Adsorbed layer on the stuffed honeycomb lattice, with V₁, V₁′, V₂, V₃′ and ε_A

The infinite stuffed honeycomb lattice consists of the integer points (x, y), of type A where x − y is divisible by 3 and B elsewhere, with metric R² = x² + xy + y². Each site has an occupation n = 0 or 1, and H = Σ V nᵢnⱼ, counting each pair once, with couplings labelled by symmetry class. A particle also costs ε_A on type A. The particles model adatoms on the top (A) and hollow (B) sites of a close-packed layer, ignoring any lower symmetry of the substrate.

class | R² | example | pairs per site
1 | 1 | (0,0) to (1,0), A–B | 2
1′ | 1 | (1,0) to (0,1), B–B | 1
2 | 3 | (2,0) to (0,1), B–B | 2
3′ | 4 | (−1,0) to (1,0), B–B | 1

Bound the least energy per site E₀ at each coverage θ from 0 to 1/2, for (V₁, V₁′, V₂, V₃′, ε_A) = (20, 9, 12, 6, 12).

With spatial averages θ = ⟨n⟩ and P = ⟨nᵢnⱼ⟩, the energy per site is E = 2V₁P₁ + V₁′P₁′ + 2V₂P₂ + V₃′P₃′ + (1/3)ε_A θ_A. An inequality that holds in every state of a small cluster can be averaged over all the cluster's symmetry images. That makes it a linear constraint on these moments in any configuration, periodic or not. Below, a, b, c, … are the values on a cluster's sites, in order, and brackets give the classes of their pairs. Coexisting domains of two structures attain the chord between their points (θ, E). Kanamori's method proves a chord to be E₀ by writing E minus the chord as a sum of nonnegative terms. Overall θ = (θ_A + 2θ_B)/3.

For (20, 9, 12, 6, 12), E = 4θ_A + 40P₁ + 9P₁′ + 24P₂ + 6P₃′. A search of periodic cells suggests these structures, with moments (θ_A, θ_B, P₁, P₁′, P₂, P₃′):
I: the empty lattice; (0, 0, 0, 0, 0, 0); θ = 0, E = 0
II: particles only at (1,0), with periods (3,0), (0,3) (9-site √3×√3 cell); (0, 1/6, 0, 0, 0, 0); θ = 1/9, E = 0
III: particles only at (0,1), (0,2), with periods (2,2), (−2,4) (12-site 2×2 cell); (0, 1/4, 0, 1/12, 0, 0); θ = 1/6, E = 3/4
IV: particles only at (1,0), (0,1), with periods (3,0), (0,3) (9-site √3×√3 cell); (0, 1/3, 0, 1/9, 0, 1/9); θ = 2/9, E = 5/3
V: particles on type A and vacancies on type B; (1, 0, 0, 0, 0, 0); θ = 1/3, E = 4
VI: particles only at (0,0), (1,0), (1,1), (2,2), with periods (3,0), (0,3) (9-site √3×√3 cell); (1, 1/6, 1/6, 0, 0, 0); θ = 4/9, E = 32/3
VII: particles only at (0,0), (3,0), (0,1), (1,1), (0,2), (0,3), with periods (2,2), (−2,4) (12-site 2×2 cell); (1, 1/4, 1/4, 1/12, 0, 0); θ = 1/2, E = 59/4

Chord I–II is exact, as E = 4θ_A + 40P₁ + 9P₁′ + 24P₂ + 6P₃′ ≥ 0.
On the centred hexagon a (1,0), b (2,0), c (0,1), d (1,1), e (2,1), f (0,2), g (1,2) [types BBBABBB; ad, bd, cd, de, df, dg in class 1; ab, ac, be, cf, eg, fg in 1′; ae, af, bc, bg, cg, ef in 2; ag, bf, ce in 3′], the integer N = a+b+c+d+e+f+g has ⟨N⟩ = θ_A + 6θ_B and ⟨N²⟩ = θ_A + 6θ_B + 12P₁ + 12P₁′ + 12P₂ + 6P₃′, so (N−1)(N−2) ≥ 0 gives L₁ = 1 − θ_A − 6θ_B + 6P₁ + 6P₁′ + 6P₂ + 3P₃′ ≥ 0.
Chord II–III is exact, as E − ((27/2)θ − 3/2) = (3/2)L₁ + θ_A + 31P₁ + 15P₂ + (3/2)P₃′ ≥ 0.
On the centred triangle a (1,−1), b (1,0), c (2,0), d (0,1) [types BBBB; ab, bc, bd in 1′; ac, ad, cd in 2], N = a−b+c+d has ⟨N⟩ = 2θ_B and ⟨N²⟩ = 4θ_B − 6P₁′ + 6P₂, so N(N−1) ≥ 0 gives L₂ = θ_B − 3P₁′ + 3P₂ ≥ 0.
Chord III–IV is exact, as E − ((33/2)θ − 2) = 2L₁ + L₂ + (1/2)θ_A + 28P₁ + 9P₂ ≥ 0.
On the centred triangle a (1,−1), b (−1,0), c (0,0), d (0,1) [types BBAB; ac, bc, cd in 1; ab, ad, bd in 2], N = a+b+c+d has ⟨N⟩ = θ_A + 3θ_B and ⟨N²⟩ = θ_A + 3θ_B + 6P₁ + 6P₂, so (N−1)(N−2) ≥ 0 gives L₃ = 1 − θ_A − 3θ_B + 3P₁ + 3P₂ ≥ 0.
Chord IV–V is exact, as E − (21θ − 3) = 2L₁ + L₂ + L₃ + 25P₁ + 6P₂ ≥ 0.
On (0,0), (1,0), (0,1) [types ABB; ab, ac in 1; bc in 1′], (a+b+c−1)(a+b+c−2) ≥ 0 gives L₄ = 1 − θ_A − 2θ_B + 2P₁ + P₁′ ≥ 0.
Chord V–VI is exact, as E − (60θ − 16) = 8L₃ + 8L₄ + P₁′ + 6P₃′ ≥ 0.
On (0,0), (1,0) [types AB; in class 1], L₅ = ⟨(1−a)(1−b)⟩ = 1 − θ_A − θ_B + P₁ ≥ 0.
On (−1,0), (0,0), (0,1) [types BAB; ab, bc in 1; ac in 2], (a+b+c−1)(a+b+c−2) ≥ 0 gives L₆ = 1 − θ_A − 2θ_B + 2P₁ + P₂ ≥ 0.
On the sites of L₁, N = a+b+c+d+e+f+g has ⟨N⟩ = θ_A + 6θ_B and ⟨N²⟩ = θ_A + 6θ_B + 12P₁ + 12P₁′ + 12P₂ + 6P₃′, so (N−2)(N−3) ≥ 0 gives L₇ = 3 − 2θ_A − 12θ_B + 6P₁ + 6P₁′ + 6P₂ + 3P₃′ ≥ 0.
Chord VI–VII is exact, as E − ((147/2)θ − 22) = L₅ + 15L₆ + (3/2)L₇ + (3/2)(1 − θ_A) + (3/2)P₃′ ≥ 0.

So at chemical potential μ the ground state has θ = 1/9 for 0 < μ < 27/2, θ = 1/6 for 27/2 < μ < 33/2, θ = 2/9 for 33/2 < μ < 21, θ = 1/3 for 21 < μ < 60 and θ = 4/9 for 60 < μ < 147/2. A linear program at fixed θ also bounds E₀, starting from the range that the one-site moments leave each term alone (Fréchet's inequalities). The table gives its bound at the θ of II, III, IV, V, VI and VII as larger clusters are admitted, and the worst gap there, relative to the 7 by which VII beats a random arrangement with the same θ, which has E = 87/4.

θ | 1/9 | 1/6 | 2/9 | 1/3 | 4/9 | 1/2 | gap
each term alone (Fréchet) | 0 | 0 | 0 | 0 | 4/3 | 2 | 182%
plus L on ≤ 3 sites | 0 | 0 | 0 | 0 | 8 | 12 | 57%
plus L on ≤ 4 sites | 0 | 0 | 0 | 4 | 32/3 | 14 | 24%
plus L on ≤ 7 sites | 0 | 3/4 | 5/3 | 4 | 32/3 | 59/4 | 0

The searches whose results were kept took 0.03 s, with candidate clusters and inequalities already listed.